Is there a gap in a chain of 4 species with biased exchange?

Each site of an infinite chain has the states |0⟩, |1⟩, |2⟩, |3⟩, and H = Σhᵢ, where hᵢ acts on 2 consecutive sites as P₁ + 2P₂ + P₃ + P₄ + P₅, with orthogonal projectors on
P₁: |01⟩ − 4|10⟩
P₂: |02⟩ − 3|20⟩
P₃: |03⟩ − 2|30⟩
P₄: |13⟩ − 3|31⟩
P₅: the span of |11⟩, |33⟩
Bound Δ, the infimum of the positive spectrum over all finite defects and domain walls between zero-energy states.

All bounds are rounded outwards (lower ones down, upper ones up). The percentage after “at least” comes from the printed bounds, and is rounded down.

The moves conserve the counts N(1), N(2) and N(3). Up to period 3, the repeating patterns on which no term acts are 0, 2, 12, 23, 122 and 223.

Upper bounds. H maps a finite defect in such patterns only to other shapes and positions of it, and any positive level among these is at least Δ (z is the Bloch phase per step, tried at ±1). A search of hundreds of defects for low levels gave these examples:
- …000 2 000… only hops, in steps of 1. On it 5H = 10 − 3z − 3z⁻¹. At z = 1 this is 4/5.
- …000 1 000… only hops, in steps of 1. On it 17H = 17 − 4z − 4z⁻¹. At z = 1 this is 9/17.
- …000 3 000… only hops, in steps of 1. On it 5H = 5 − 2z − 2z⁻¹. At z = 1 this is 1/5.

On 3 sites, h₁+h₂ splits the strings on which it acts into connected classes. Those with the lowest nonzero levels are:
001 010 100: [[1,−4,0], [−4,17,−4], [0,−4,16]]/17, eigenvalues 0, 13/17, 21/17
003 030 300: [[1,−2,0], [−2,5,−2], [0,−2,4]]/5, eigenvalues 0, 3/5, 7/5
011 101 110: [[18,−4,0], [−4,17,−4], [0,−4,33]]/17, eigenvalues 13/17, 21/17, 2
012 102 120: [[5,−20,0], [−20,97,−51], [0,−51,153]]/85, characteristic polynomial x(85x² − 255x + 154), eigenvalues 0, 0.838, 2.16
013 031 103 130 301 310: [[27,−51,−40,0,0,0], [−51,187,0,0,−68,0], [−40,0,194,−68,0,0], [0,0,−68,153,0,−51], [0,−68,0,0,146,−40], [0,0,0,−51,−40,313]]/170, characteristic polynomial x(x − 2)(425x² − 850x + 351)², eigenvalues 0, (85 − √1258)/85 (×2), (85 + √1258)/85 (×2), 2
023 203 230: [[1,−3,0], [−3,10,−2], [0,−2,4]]/5, characteristic polynomial x(25x² − 75x + 41), eigenvalues 0, (15 − √61)/10, (15 + √61)/10
032 302 320: [[1,−2,0], [−2,5,−3], [0,−3,9]]/5, characteristic polynomial x(25x² − 75x + 46), eigenvalues 0, (15 − √41)/10, (15 + √41)/10
033 303 330: [[6,−2,0], [−2,5,−2], [0,−2,9]]/5, eigenvalues 3/5, 7/5, 2
113 131 311 (and 1 more with this spectrum): [[11,−3,0], [−3,10,−3], [0,−3,19]]/10, eigenvalues 7/10, 13/10, 2

Lower bounds. Let εₘ be the least nonzero level of m consecutive terms with open ends. Terms more than 1 apart commute, so their products are ≥ 0, and ‖h‖ ≤ 2. Squaring the block and adding its translates, as Knabe did, then gives Δ ≥ (mεₘ − 2)/(m − 1), which no length below makes positive. Gosset and Mozgunov's weights j(m + 1 − j) on the terms give (28/27)(ε₆ − 3/14) at m = 6. A semidefinite program also finds a γ for which H² − γH splits into positive m-term pieces and positive distant products, so Δ ≥ γ.
m | largest matrix | εₘ ≥ | in the class of | Gosset–Mozgunov | unknowns in the program | γ | seconds
2 | 6 | 0.5827 | 013 | none | 6 | 0.199999 | 0.07
3 | 12 | 0.4212 | 0013 | none | – | not run | 0.03
4 | 30 | 0.3440 | 00013 | none | – | not run | 0.08
5 | 90 | 0.3013 | 000013 | 0.0170 | – | not run | 0.2
6 | 210 | 0.2751 | 0000013 | 0.0630 | – | not run | 0.9

A short certificate, checked exactly, is M = {h₁,h₂} + ΣᵢΣ_P aᵢ(P) g(P) Pᵢ ≥ 0, where h = Σg(P) P:
projector | g | a₁, a₂ | g − Σa
P₁ | 1 | 1/2, 3/10 | 1/5
P₂ | 2 | 4/3, 7/15 | 1/5
P₃ | 1 | 2/5, 2/5 | 1/5
P₄, P₅ | 1 | 1/3, 7/15 | 1/5
The anticommutators have total weight 1 at distance 1, as in H², and farther terms commute and have products ≥ 0. So the translates of M add up to at most H² − (1/5)H, and Δ ≥ 1/5. On the tightest classes of connected states on which a term acts, M is
001 010 100: [[51,−244,160], [−244,1221,−980], [160,−980,1360]]/2890, eigenvalues 0, 0.112, 0.799
003 030 300: [[2,−6,4], [−6,18,−12], [4,−12,8]]/25, eigenvalues 0 (×2), 28/25
012 102 120: [[75,−420,360], [−420,2398,−2154], [360,−2154,2142]]/2550, characteristic polynomial x(43350x² − 78455x + 3542), eigenvalues 0, 0.0463, 1.76
013 031 103 130 301 310: [[224,−555,−480,240,306,0], [−555,2193,180,0,−1386,240], [−480,180,2364,−1470,0,306], [240,0,−1470,1309,180,−1587], [306,−1386,0,180,1101,−1200], [0,240,306,−1587,−1200,5805]]/2550, eigenvalues 0, 0.00619, 0.0130, 1.20, 1.22, …
023 203 230: [[20,−69,18], [−69,240,−66], [18,−66,24]]/75, characteristic polynomial x(1875x² − 7100x + 533), eigenvalues 0, 0.0766, 3.71
032 302 320: [[6,−18,18], [−18,55,−57], [18,−57,63]]/75, characteristic polynomial x(1875x² − 3100x + 92), eigenvalues 0, (62 − 4√223)/75, (62 + 4√223)/75
033 303 330: [[71,−48,12], [−48,54,−66], [12,−66,169]]/75, characteristic polynomial 5625x³ − 22050x² + 18155x − 234, eigenvalues 0.0131, 1.15, 2.75
113 131 311 (and 1 more with this spectrum): [[174,−141,27], [−141,190,−201], [27,−201,770]]/300, characteristic polynomial (5x − 14)(90000x² − 88200x + 5369), eigenvalues 0.0652, 0.915, 14/5

The certificate meets the last defect's level, so Δ = 1/5 exactly. The level ε₆ exceeds Δ by at least 37%.